A wire network of eight cells at flux 1/10 per square

· · 1 2 2 3
· · 1 · · ·
· 4 5 · · ·
6 7 8 · · ·

Equal digits mark the unit squares of one cell, and thin wires follow the cells' outlines. With f = 1/10 flux quanta per square, bound the lowest eigenvalue λ of (−i d/ds − a)², where a is the vector potential along a wire and junctions are Kirchhoff. In a superconductor, λ sets the Little–Parks shift of Tc.

Bounds are rounded outwards (lower ones down, upper ones up). Percentages come from the printed bounds.

From the picture's lower left corner, the junctions are at A(3, 4), B(5, 4), C(3, 3), D(5, 3), E(2, 2), F(3, 2), G(1, 1), H(2, 1), I(3, 1), J(1, 0), K(2, 0). A ring of length P whose flux is δ from an integer costs at least (2πδ/P)². Share out each wire's kinetic energy among rings:

cells enclosed | wires | P | flux | level | share | share×level ≥
1 | AC AE CF EF | 6 | 1/5 | π²/225 | 1/6 | 0.0073
2 | AB AC BD CD | 6 | 1/5 | π²/225 | 1/6 | 0.0073
3 | BD BD′ | 4 | 1/10 | π²/400 | 1/2 | 0.0123
4 | EG EH GH | 4 | 1/10 | π²/400 | 1/3 | 0.0082
6 | GJ GJ′ | 4 | 1/10 | π²/400 | 1/2 | 0.0123
8 | HI HK IK | 4 | 1/10 | π²/400 | 1/3 | 0.0082
2, 3 | AB AC BD′ CD | 8 | 3/10 | 9π²/1600 | 1/3 | 0.0185
4, 7 | EG EH GJ HK JK | 6 | 1/5 | π²/225 | 1/6 | 0.0073
6, 7 | GH GJ′ HK JK | 6 | 1/5 | π²/225 | 1/6 | 0.0073
1, 2, 3 | AB AE BD′ CD CF EF | 12 | 1/2 | π²/144 | 1/6 | 0.0114
1, 2, 5 | AB AE BD CD CF EH FI HI | 12 | 1/2 | π²/144 | 1/3 | 0.0228
4, 5, 8 | EF EG FI GH HK IK | 8 | 3/10 | 9π²/1600 | 1/6 | 0.0092
6, 7, 8 | GH GJ′ HI IK JK | 8 | 3/10 | 9π²/1600 | 1/6 | 0.0092
1, 4, 5, 7 | AC AE CF EG FI GJ HI HK JK | 12 | 1/2 | π²/144 | 1/6 | 0.0114
1, 5, 7, 8 | AC AE CF EH FI GH GJ IK JK | 12 | 1/2 | π²/144 | 1/6 | 0.0114
4, 5, 6, 7, 8 | EF EG FI GJ′ IK JK | 10 | 1/2 | π²/100 | 1/6 | 0.0164

No wire's shares may exceed 1 in all, and each wire collects share×level from every ring through it. The phase θ is for later.

wire | cells beside it | ℓ | θ = 2πf∫x dy | share used | cost per probability
AB | 2 | 2 | 0 | 1 | 0.0073 + 0.0185 + 0.0114 + 0.0228 = 0.0600
AC | 1, 2 | 1 | −3π/5 | 1 | 0.0073 + 0.0073 + 0.0185 + 0.0114 + 0.0114 = 0.0559
AE | 1 | 3 | −4π/5 | 1 | 0.0073 + 0.0114 + 0.0228 + 0.0114 + 0.0114 = 0.0643
BD | 2, 3 | 1 | −π | 1 | 0.0073 + 0.0123 + 0.0228 = 0.0424
BD′ | 3 | 3 | −6π/5 | 1 | 0.0123 + 0.0185 + 0.0114 = 0.0422
CD | 2 | 2 | 0 | 1 | 0.0073 + 0.0185 + 0.0114 + 0.0228 = 0.0600
CF | 1 | 1 | −3π/5 | 1 | 0.0073 + 0.0114 + 0.0228 + 0.0114 + 0.0114 = 0.0643
EF | 1, 5 | 1 | 0 | 2/3 | 0.0073 + 0.0114 + 0.0092 + 0.0164 = 0.0443
EG | 4 | 2 | −π/5 | 1 | 0.0082 + 0.0073 + 0.0092 + 0.0114 + 0.0164 = 0.0525
EH | 4, 5 | 1 | −2π/5 | 1 | 0.0082 + 0.0073 + 0.0228 + 0.0114 = 0.0497
FI | 5 | 1 | −3π/5 | 1 | 0.0228 + 0.0092 + 0.0114 + 0.0114 + 0.0164 = 0.0712
GH | 4, 7 | 1 | 0 | 1 | 0.0082 + 0.0073 + 0.0092 + 0.0092 + 0.0114 = 0.0453
GJ | 6, 7 | 1 | −π/5 | 1 | 0.0123 + 0.0073 + 0.0114 + 0.0114 = 0.0424
GJ′ | 6 | 3 | 0 | 1 | 0.0123 + 0.0073 + 0.0092 + 0.0164 = 0.0452
HI | 5, 8 | 1 | 0 | 1 | 0.0082 + 0.0228 + 0.0092 + 0.0114 = 0.0516
HK | 7, 8 | 1 | −2π/5 | 1 | 0.0082 + 0.0073 + 0.0073 + 0.0092 + 0.0114 = 0.0434
IK | 8 | 2 | −3π/5 | 1 | 0.0082 + 0.0092 + 0.0092 + 0.0114 + 0.0164 = 0.0544
JK | 7 | 1 | 0 | 1 | 0.0073 + 0.0073 + 0.0092 + 0.0114 + 0.0114 + 0.0164 = 0.0630

The cheapest wire bounds the whole, so λ ≥ 0.0422, set by BD′. From above, London's trial state has constant modulus. If its phase winds (0, 0, 0, 0, 0, 0, 0, 0) times around the cells, its loop currents 2πj obey Kirchhoff's equations, with lengths as resistances and winding − flux as the source:

6j₁ − j₂ − j₅ = −1/5
−j₁ + 6j₂ − j₃ = −1/5
−j₂ + 4j₃ = −1/10
4j₄ − j₅ − j₇ = −1/10
−j₁ − j₄ + 4j₅ − j₈ = −1/10
4j₆ − j₇ = −1/10
−j₄ − j₆ + 4j₇ − j₈ = −1/10
−j₅ − j₇ + 4j₈ = −1/10

Thus j ≈ (−0.052551, −0.048270, −0.037067, −0.057799, −0.067037, −0.041040, −0.064160, −0.057799), and Σj×(right side) ≈ 0.05265. Times 4π², over the total length 28, this gives λ ≤ 0.07424. The windings (1, 0, 0, 0, 0, 0, 0, 0) give the next-lowest value, 0.1809.

Solving on each wire gives an exact count. The levels below k² number Σ⌊kℓ/π⌋ plus the negative pivots of the Hermitian matrix with diagonal Σ cot kℓ and off-diagonals −Σexp(iθ)/sin kℓ.

Here every kℓ is below π, so only the pivots count.

k | pivots, A to K | count
0.2696 | 6.24, 5.64, 6.41, 1.07, 9.02, 5.15, 9.30, 10.0, 3.96, 4.51, 0.00050 | 0
0.2697 | 6.24, 5.63, 6.41, 1.06, 9.01, 5.15, 9.30, 10.0, 3.95, 4.51, −0.0065 | 1

The count gives 0.072684 ≤ λ ≤ 0.072739. The rings reach 58% of that upper bound, and London's exceeds it by 2.1%.

The three methods at this and other fields:

flux f | rings' bound, best shares | λ | London's bound | windings
1/20 | 0.0114 | 0.0184 to 0.0185 | 0.0186 | (0, 0, 0, 0, 0, 0, 0, 0)
1/10 | 0.0435 | 0.072684 to 0.072739 | 0.0743 | (0, 0, 0, 0, 0, 0, 0, 0)
1/5 | 0.0858 | 0.194 to 0.195 | 0.256 | (1, 0, 0, 0, 0, 0, 0, 0)
3/10 | 0.106 | 0.219 to 0.220 | 0.340 | (1, 1, 0, 0, 0, 0, 1, 0)
2/5 | 0.0511 | 0.185 to 0.186 | 0.380 | (1, 1, 0, 0, 1, 0, 1, 0)
1/2 | 0.111 | 0.171 to 0.172 | 0.394 | (1, 1, 0, 0, 1, 0, 1, 0)